Delsarte–Yudin bounds for 15 particles on the sphere S² with the harmonic contact repulsion max(0, 1 − r/1.1)²

N = 15 classical particles lie on the unit sphere in ℝ³, and r is the chord between two. The energy E sums max(0, 1 − r/1.1)² over all 105 pairs, and E₀ is its minimum. Particles may coincide.

Bounds are rounded outwards (lower ones down, upper ones up). Gaps and the slack on the trial come from the printed bounds.

Write max(0, 1 − r/1.1)² as f(t), with t = x·y = 1 − r²/2. The zonal polynomials of S² are P₁ = t, P₂ = (3t² − 1)/2, P₃ = (5t³ − 3t)/2, P₄ = (35t⁴ − 30t² + 3)/8, P₅ = (63t⁵ − 70t³ + 15t)/8, … By the addition theorem, each structure factor S_k = 1 + (2/15) Σ_pairs P_k(t) is a sum of squares. For h = Σ c_k P_k,
E = 112.5 c₀ − 7.5 h(1) + Σ_pairs (f − h) + 7.5 Σ_(k≥1) c_k S_k,
so E₀ ≥ 112.5 c₀ − 7.5 h(1) if h ≤ f and c₁, c₂, … ≥ 0. Numerically f = 0.0504 + 0.133 P₁ + 0.170 P₂ + 0.159 P₃ + 0.118 P₄ + 0.0720 P₅ + 0.0403 P₆ + 0.0267 P₇ + 0.0239 P₈ + … No coefficient with 1 ≤ k ≤ 20 is below −10⁻⁵.

Linear programs find h, and interval arithmetic proves h ≤ f. The dual optimum (uncertified) gives a particle w partners at each contact point t, and its first negative S_k shows the least degree worth trying next. Up to degree 2 nothing beats h = 0 noticeably.
degree | t (w) with w ≥ 0.01 | f(t) | lower bound | next S_k ≤ −0.002 (k ≤ 30) | seconds
3 | −0.621 (6.7), 0.439 (7.3) | 0, 0.001 | 0.075 | S₄ = −3.2 | 0.05
4 | −1 (1.4), −0.385 (6.7), 0.519 (5.8) | 0, 0, 0.012 | 0.511 | S₅ = −2.1 | 0.05
5 | −0.836 (3.1), −0.217 (5.8), 0.552 (5.1) | 0, 0, 0.019 | 0.7521 | S₉ = −1.3 | 0.07
9 | −0.856 (2.7), −0.409 (2.4), −0.129 (3.9), 0.557 (5) | 0, 0, 0, 0.021 | 0.7809 | S₁₀ = −0.20 | 0.06
12 | −0.855 (2.7), −0.387 (2.6), −0.124 (3.6), 0.546 (4.3), 0.602 (0.78) | 0, 0, 0, 0.018, 0.036 | 0.7830 | S₁₆ = −0.026 | 0.08
16 | −0.855 (2.7), −0.619 (0.02), −0.384 (2.6), −0.122 (3.6), 0.546 (4.3), 0.601 (0.79) | 0, 0, 0, 0, 0.018, 0.035 | 0.7831 | S₁₇ = −0.041 | 0.09
30 | −0.855 (2.7), …, −0.232 (0.4), −0.115 (3.3), 0.541 (3.2), 0.58 (1.8) | 0, …, 0, 0, 0.017, 0.028 | 0.7833 | – | 0.1

The best of 300 descents has, numerically, the point group D3h, 3 kinds of site (6 + 6 + 3) and the Delaunay coordinations 5 (×12), 6 (×3), with t from −0.913 to 0.668. Its S_k start 0, 0.0038, 0.013, 0.0089, 8.7×10⁻⁵, 1.5, 4.0, 0.43. Its verified energy gives 0.7833 ≤ E₀ ≤ 0.8365. Relative to the upper bound, the gap is 91% at degree 3, 39% at 4, 10% at 5, 6.6% at 9, 6.4% at 12, 6.4% at 16 and 6.4% at 30.

A short certificate is exactly
h = 0.03847 + 0.103 P₁ + 0.1267 P₂ + 0.1116 P₃ + 0.065 P₄ + 0.025 P₅ + 0.0034 P₉,
with h ≤ f proved on 21 subintervals. It has h(1) = 0.47317 against f(1) = 1, so E₀ ≥ 0.7791. Its slack on the trial is 0.0574. From unrounded values, the S_k supply 34.2% of that, including S₂ (6.3%), S₃ (18.5%) and S₄ (7.6%). The table shares out the rest, assigning the trial's pairs to the nearest local minimum of f − h.
t | P₁, P₂, P₃, P₄, P₅, P₉ | f | h | pairs | share of slack
−0.856 | −0.856, 0.599, −0.284, −0.024, 0.264, 0.126 | 0 | −0.00001 | 18 | 11.7%
−0.41 | −0.41, −0.248, 0.443, −0.132, −0.257, 0.208 | 0 | −0.00004 | 24 | 9.0%
−0.127 | −0.127, −0.476, 0.185, 0.316, −0.22, −0.243 | 0 | −0.00003 | 24 | 2.8%
0.556 | 0.556, −0.036, −0.404, −0.366, −0.043, −0.177 | 0.02054 | 0.02054 | 39 | 42.3%

The same h gives E₀ ≥ 0.019235N² − 0.236585N for every N.
N | lower | upper
13 | 0.175 | 0.331
14 | 0.4578 | 0.5280
15 | 0.7791 | 0.8365
16 | 1.1388 | 1.1887
17 | 1.536 | 1.645